A moment hierarchy for spins 1/2 on an 18-site fragment of the simple cubic lattice

All 18 sites have spin s = 1/2. H = Σ J Sᵢ·Sⱼ over 33 bonds:
J = 1 on 1–2, 1–4, 1–10, 2–3, 2–5, 2–11, 3–6, 3–12, 4–5, 4–7, 4–13, 5–6, 5–8, 5–14, 6–9, 6–15, 7–8, 7–16, 8–9, 8–17, 9–18, 10–11, 10–13, 11–12, 11–14, 12–15, 13–14, 13–16, 14–15, 14–17, 15–18, 16–17, 17–18
It has 262,144 states and 16 site symmetries. Enclose its ground-state energy E₀.

Bounds are rounded outwards (lower ones down, upper ones up). Gaps and percentages come from the printed bounds.

Luttinger–Tisza. As a matrix, J + diag(μ) ⪰ 0 for μ = 3 on {1,3,7,9,10,12,16,18}, 4 on {2,4,6,8,11,13,15,17} and 5 on {5,14}. Then H + ½Σ μSᵢ² is a sum of squares, and E₀ ≥ −½Σ μ s(s+1) = −½(8×3×0.75 + 8×4×0.75 + 2×5×0.75) ≥ −24.750. With s² instead, unentangled states have ⟨H⟩ ≥ −8.250.

Or split H into solvable pieces and their symmetry images, and add up the minima. S(A) sums the spins on the sites A:
  0.5 S₅·S(2,4,6,8,14) ≥ −0.5×(1/2)×(5/2 + 1) = −0.875; likewise S₁₄·S(5,11,13,15,17)
  0.5 S₂·S(1,3,5,11) ≥ −0.5×(1/2)×(2 + 1) = −0.75 [8 images]
  0.5 S₁·S(2,4,10) ≥ −0.5×(1/2)×(3/2 + 1) = −0.625 [8 images]
Pairs in several pieces get their full J: 2×0.5 = 1 on 1–2, 1–10, 2–5, 2–11, 5–14 (and pairs equivalent by symmetry). So E₀ ≥ −2×0.875 − 8×0.75 − 8×0.625 = −12.75. Luttinger–Tisza's optimum would make 0.5 S₅·S(2,4,6,8,14) ≈ −1.9, below its minimum.

Singlets on 1–10, 2–11, 3–12, 4–13, 5–14, 6–15, 7–16, 8–17, 9–18 give E₀ ≤ −9×0.75 = −6.75.

Matrix-product states of spin 0 keeping 10, 30, 100 and 126 multiplets (2 s) certify E₀ ≤ −11.684, −11.772, −11.774 and −11.774. From below, minimize ⟨H⟩ over moments that obey ⟨O†O⟩ ≥ 0 for O in a growing span of operators, and two commutator conditions that any ground state meets. Quadratics are Sᵢ·Sⱼ, Sᵢ×Sⱼ and the symmetric traceless tensors SᵢᵃSⱼᵇ. Gaps are relative to the best trial energy, −11.774:
  the identity and the 18 spins, which is Luttinger–Tisza with the best μ (19 moments, <0.1 s): E₀ ≥ −24.750, gap 110%
  + quadratics on the 33 bonds (132 moments, 0.1 s): E₀ ≥ −12.181, gap 3.5%
  + quadratics on 85 pairs within distance 2 (500 moments, 0.4 s): E₀ ≥ −12.026, gap 2.1%
  + quadratics on all 153 pairs (685 moments, 2 s): E₀ ≥ −11.946, gap 1.5%
  + ⟨[H, Sᵢ·Sⱼ×Sₖ]⟩ = 0 (685 moments, 1 s): E₀ ≥ −11.935, gap 1.4%
  + ⟨[O†, [H, O]]⟩ ≥ 0 (685 moments, 5 s): E₀ ≥ −11.870, gap 0.82%
  + Sᵢ(Sⱼ·Sₖ) and Sᵢ·Sⱼ×Sₖ on connected sites (2860 moments, 19 s): E₀ ≥ −11.802, gap 0.24%
So −0.6557 ≤ E₀/18 ≤ −0.6541. Entanglement gains at least −8.25 + 11.774 = 3.524, and the enclosure's width, 0.028, is 0.79% of that.

The quadratics gain 12.804 in reaching −11.946. That bound falls to −12.003 (under 1% of the gain lost) without Sᵢ·Sⱼ, falls to −11.982 (under 1% of the gain lost) without Sᵢ×Sⱼ and falls to −11.951 (under 1% of the gain lost) without the tensors.

Uncertified mean ⟨Sᵢ·Sⱼ⟩ in the last relaxation (trial state in brackets), for 73 of the 153 pairs:
  distance 1: −0.358 (−0.358) on 16 pairs like 1–2, −0.439 (−0.437) on 4 pairs like 1–10, −0.319 (−0.318) on 8 pairs like 2–5, −0.358 (−0.357) on 4 pairs like 2–11, −0.326 (−0.325) on 5–14
  distance 2: 0.179 (0.179) on 8 pairs like 1–3, 0.203 (0.204) on 8 pairs like 1–5
  distance 3: −0.167 (−0.169) on 16 pairs like 1–6
  distance 4: 0.142 (0.144) on 4 pairs like 1–9
  distance 5: −0.146 (−0.150) on 4 pairs like 1–18
The pieces' gap of 8.3% arises as the trial state's unrounded correlations give 0.5 S₅·S(2,4,6,8,14) ≈ −0.80 against −0.875, 0.5 S₂·S(1,3,5,11) ≈ −0.70 against −0.75 and 0.5 S₁·S(2,4,10) ≈ −0.58 against −0.625.

With ⟨H⟩ at most the trial energy, quadratics and commutators certify that in any ground state ⟨Sᵢ·Sⱼ⟩, averaged over the 8 pairs like 2–5, is in [−0.341, −0.291], below the unentangled limit −0.25. Likewise S(S+1) ≤ 0.6, so the total spin is 0. As no loop is frustrated, Lieb–Mattis agrees.